Stability against breakup of a negative biexciton with hole mass 1.5 and electron masses 2, 2 and 1

Five point charges move in continuous three-dimensional space, with H = Σ pᵢ²/2mᵢ + Σᵢ<ⱼ qᵢqⱼ/rᵢⱼ and ħ = 1. Particles 1 to 5 have charges −1, −1, +1, +1, −1 and masses 2, 2, 1.5, 1.5, 1. E is the bottom of the spectrum, at zero total momentum, with identical particles symmetric in space. Labels such as 13 name groups of particles. Is there a bound state, and by how much?

All bounds are rounded outwards (lower ones down, upper ones up). Percentages come from the printed numbers and, except the first trial function's, are rounded down.

By the HVZ theorem the continuum starts at the lowest breakup into two fragments. A trial energy proves binding only against lower bounds on those. A fragment with no attraction counts as 0, and a pair with attraction −g/r and ν = 1/mᵢ + 1/mⱼ has −g²/(2ν). Triples are bounded below by a verified local energy (Barta) or by their pairs, and quadruples by a splitting into triples or by H₂'s clamped-nuclei curve. Upper bounds come from Gaussians or from their own breakups. Rounded outwards:
13, 14, 23, 24: g = 1, ν = 7/6, energy [−0.42858, −0.42857]
35, 45: g = 1, ν = 5/3, energy −0.3
123, 124: [−0.45296, −0.45053], at least 5.1% below its pair 13
134, 234: [−0.45165, −0.44830], at least 4.6% below its pair 13
135, 145, 235, 245: [−0.42933, −0.42857], not shown to be below its pair 13
345: [−0.31745, −0.31588], at least 5.2% below its pair 35
1234: [−0.97719, −0.88533]
1235, 1245: [−0.58059, −0.45053]
1345, 2345: [−0.84604, −0.75229]

The breakups, up to symmetry, are:
fragments | their charges | energy
1234 + 5 | 0, −1 | [−0.97719, −0.88533]
135 + 24 | −1, 0 | [−0.85791, −0.85714]
1345 + 2 | 0, −1 | [−0.84604, −0.75229]
123 + 45 | −1, 0 | [−0.75296, −0.75053]
1235 + 4 | −2, +1 | [−0.58059, −0.45053]
134 + 25 | +1, −2 | [−0.45165, −0.44830]
345 + 12 | +1, −2 | [−0.31745, −0.31588]
125 + 34 | −3, +2 | 0
The lowest is 1234 + 5.

A first trial function is exp(−Σ aᵢⱼrᵢⱼ²), with a₁₃ = a₁₄ = a₂₃ = a₂₄ = 0.089, a₃₅ = a₄₅ = 6.9×10⁻⁴ and the rest zero. Its kinetic energy is (3/2)Σaν ≈ (3/2)(4 × 0.089 × 7/6 + 2 × 6.9×10⁻⁴ × 5/3) ≈ 0.626. Each ⟨1/r⟩ is √(8/(πΩ)), where Ω is the pair's resistance in a network of conductances aᵢⱼ: Ω₁₂ = 11.24, Ω₁₃ = Ω₁₄ = Ω₂₃ = Ω₂₄ = 8.416, Ω₁₅ = Ω₂₅ = 730.3, Ω₃₄ = 11.19, Ω₃₅ = Ω₄₅ = 727.4. The potential energy is 0.4760 − 4 × 0.5501 + 2 × 0.05905 + 0.4770 − 2 × 0.05917 ≈ −1.248. The total, about −0.622, is 36% short of −0.97719.

Sums of such Gaussians, symmetrized and with every aᵢⱼ locally optimized as a random search adds terms, under a growing cap on their widths, give in ball arithmetic the upper bounds U. Margins are relative, and rounded down.
Gaussians | U | margin below −0.97719 | below −0.88533 (no proof) | seconds
1 | −0.780 | −20.2% | −11.9% | 0.06
4 | −0.859 | −12.1% | −2.98% | 0.3
12 | −0.880 | −9.95% | −0.603% | 0.8
35 | −0.88457 | −9.48% | −0.0859% | 1.9
100 | −0.88787 | −9.15% | 0.286% | 5.7
300 | −0.88841 | −9.09% | 0.347% | 32

The best U is 0.0031 below the fragments' own upper bound, but two upper bounds prove nothing. Binding stays unproved until 1234 + 5 can be shown to lie above −0.88841. A separate splitting of H into triples gives E ≥ −1.3313, so the binding energy is at most 0.446.

In the last trial state (⟨1/r⟩ is rounded so as to raise the energy, and ⟨r⟩ is uncertified):
pairs | qᵢqⱼ | ⟨1/r⟩ | ⟨r⟩ | ⟨r⟩ of the pair alone
12 | +1 | 0.37369 | 3.50 | –
13, 14, 23, 24 | −1 | 0.61445 | 2.67 | 1.75
15, 25 | +1 | 0.17227 | 9.29 | –
34 | +1 | 0.37676 | 3.50 | –
35, 45 | −1 | 0.20699 | 9.05 | 2.50